Sobolev-type inequalities for a quadratic-plus-cubic potential in three dimensions

(a) A particle in three dimensions has H = −∇² + V with V = r³/2 + r² (ħ²/2m = 1). E₀ is its lowest energy. Bound E₀ from below by integrals over the classically allowed region.
(b) E₀ is its lowest energy with angular momentum ℓ = 1. The rest is as in (a).
(c) E₀ is its lowest energy with angular momentum ℓ = 2. The rest is as in (a).

Bounds are rounded outwards (lower ones down, upper ones up), and integrals are rounded up. Gaps and percentages come from the rounded numbers as printed.

(a) The ground state has no node, so work among radial states. Here ∇²ψ = ψ″ + 2ψ′/r, with weight r².

On the line, a well −v binds with energy at most κ², where κ^(2p − 1) = Cₚ∫vᵖ, C₁ = 1/2, C₂ = 3/16 and C₃ = 5/36 (Keller's sharp form of Sobolev's inequality). In the variable ln r, H ≥ μ says that the well r²(μ − V) binds with κ ≤ 1/2. V increases, so for μ = V(R) it is enough that Cₚ∫r^(2p − 1)(μ − V)ᵖ dr over (0, R) is at most (1/2)^(2p − 1).

With r = Rs, μ − V = a(1 − s³) + b(1 − s²), where a = R³/2 and b = R². Let Iₚ = ∫r^(2p − 1)(μ − V)ᵖ over (0, R).

I₁ = R²(3a/10 + b/4) = 3R⁵/20 + R⁴/4. At R = 1.2, with each term rounded up, that is at most 0.3733 + 0.5184 = 0.8917, within the allowed 1, so E₀ ≥ (1/2)·1.2³ + 1.2² = 288/125 = 2.304.

I₂ = R⁴(9a²/140 + 13ab/126 + b²/24) = 9R¹⁰/560 + 13R⁹/252 + R⁸/24. At R = 1.2, with each term rounded up, that is at most 0.0996 + 0.2662 + 0.1792 = 0.545, within the allowed 2/3, so E₀ ≥ (1/2)·1.2³ + 1.2² = 288/125 = 2.304.

I₃ = R⁶(a³/60 + 73a²b/1848 + 269ab²/8580 + b³/120) = R¹⁵/480 + 73R¹⁴/7392 + 269R¹³/17160 + R¹²/120. At R = 1.1, with each term rounded up, that is at most 0.0088 + 0.0376 + 0.0542 + 0.0262 = 0.1268, within the allowed 9/40, so E₀ ≥ (1/2)·1.1³ + 1.1² = 3751/2000 > 1.875.

Upper bound. The mean energy of any trial state is at least E₀. The state ψ = e^(−a²r²/2) has ⟨rⁿ⁺²⟩/⟨rⁿ⟩ = (n + 3)/(2a²) and ⟨r⟩ = 2/(√π·a), and kinetic energy 3a²/2. So ⟨H⟩ = 3a²/2 + 2/(√π·a³) + 3/(2a²), which has a minimum near a = 1.18, and a = 6/5 gives E₀ ≤ 54/25 + 125/(108√π) + 25/24 < 3.855.

So 2.304 ≤ E₀ ≤ 3.855, a gap of 40% of the zero-point energy. Numerically (uncertified) E₀ ≈ 3.8497. On the same scale the lower bounds 2.304, 2.304 and 1.875 miss it by 40%, 40% and 51%, and the upper by 0.14%.

(b) Writing ψ = rYf(r), with Y a spherical harmonic, makes f a radial function in 5 dimensions, with ∇²f = f″ + 4f′/r and weight r⁴.

In the variable ln r, H ≥ μ says that the well r²(μ − V) binds with κ ≤ 3/2. V increases, so for μ = V(R) it is enough that Cₚ∫r^(2p − 1)(μ − V)ᵖ dr over (0, R) is at most (3/2)^(2p − 1).

With r = Rs, μ − V = a(1 − s³) + b(1 − s²), where a = R³/2 and b = R².

I₁ = R²(3a/10 + b/4) = 3R⁵/20 + R⁴/4. At R = 1.55, with each term rounded up, that is at most 1.342 + 1.444 = 2.786, within the allowed 3, so E₀ ≥ (1/2)·1.55³ + 1.55² = 68231/16000 > 4.2644.

I₂ = R⁴(9a²/140 + 13ab/126 + b²/24) = 9R¹⁰/560 + 13R⁹/252 + R⁸/24. At R = 1.77, with each term rounded up, that is at most 4.86 + 8.8 + 4.02 = 17.68, within the allowed 18, so E₀ ≥ (1/2)·1.77³ + 1.77² > 5.9055.

I₃ = R⁶(a³/60 + 73a²b/1848 + 269ab²/8580 + b³/120) = R¹⁵/480 + 73R¹⁴/7392 + 269R¹³/17160 + R¹²/120. At R = 1.73, with each term rounded up, that is at most 7.76 + 21.25 + 19.5 + 5.99 = 54.5, within the allowed 2187/40, so E₀ ≥ (1/2)·1.73³ + 1.73² > 5.5817.

Upper bound. The state f = e^(−a²r²/2) has ⟨rⁿ⁺²⟩/⟨rⁿ⟩ = (n + 5)/(2a²) and ⟨r⟩ = 8/(3√π·a), and kinetic energy 5a²/2. So ⟨H⟩ = 5a²/2 + 4/(√π·a³) + 5/(2a²), which has a minimum near a = 1.21, and a = 6/5 gives E₀ ≤ 18/5 + 125/(54√π) + 125/72 < 6.6422.

So 5.9055 ≤ E₀ ≤ 6.6422, a gap of 11% of the height above the bottom of the well. Numerically (uncertified) E₀ ≈ 6.63730. On the same scale the lower bounds 4.2644, 5.9055 and 5.5817 miss it by 36%, 11% and 16%, and the upper by 0.074%.

(c) Writing ψ = r²Yf(r), with Y a spherical harmonic, makes f a radial function in 7 dimensions, with ∇²f = f″ + 6f′/r and weight r⁶.

In the variable ln r, H ≥ μ says that the well r²(μ − V) binds with κ ≤ 5/2. V increases, so for μ = V(R) it is enough that Cₚ∫r^(2p − 1)(μ − V)ᵖ dr over (0, R) is at most (5/2)^(2p − 1).

With r = Rs, μ − V = a(1 − s³) + b(1 − s²), where a = R³/2 and b = R².

I₁ = R²(3a/10 + b/4) = 3R⁵/20 + R⁴/4. At R = 1.75, with each term rounded up, that is at most 2.462 + 2.345 = 4.807, within the allowed 5, so E₀ ≥ (1/2)·1.75³ + 1.75² = 735/128 > 5.742.

I₂ = R⁴(9a²/140 + 13ab/126 + b²/24) = 9R¹⁰/560 + 13R⁹/252 + R⁸/24. At R = 2.09, with each term rounded up, that is at most 25.56 + 39.26 + 15.17 = 79.99, within the allowed 250/3, so E₀ ≥ (1/2)·2.09³ + 2.09² > 8.932.

I₃ = R⁶(a³/60 + 73a²b/1848 + 269ab²/8580 + b³/120) = R¹⁵/480 + 73R¹⁴/7392 + 269R¹³/17160 + R¹²/120. At R = 2.08, with each term rounded up, that is at most 123 + 280.2 + 213.9 + 54.7 = 671.8, within the allowed 5625/8, so E₀ ≥ (1/2)·2.08³ + 2.08² > 8.825.

Upper bound. The state f = e^(−a²r²/2) has ⟨rⁿ⁺²⟩/⟨rⁿ⟩ = (n + 7)/(2a²) and ⟨r⟩ = 16/(5√π·a), and kinetic energy 7a²/2. So ⟨H⟩ = 7a²/2 + 32/(5√π·a³) + 7/(2a²), which has a minimum near a = 1.23, and a = 31/25 gives E₀ ≤ 6727/1250 + 100000/(29791√π) + 4375/1922 < 9.552.

So 8.932 ≤ E₀ ≤ 9.552, a gap of 6.5% of the height above the bottom of the well. Numerically (uncertified) E₀ ≈ 9.5434. On the same scale the lower bounds 5.742, 8.932 and 8.825 miss it by 40%, 6.4% and 7.5%, and the upper by 0.090%.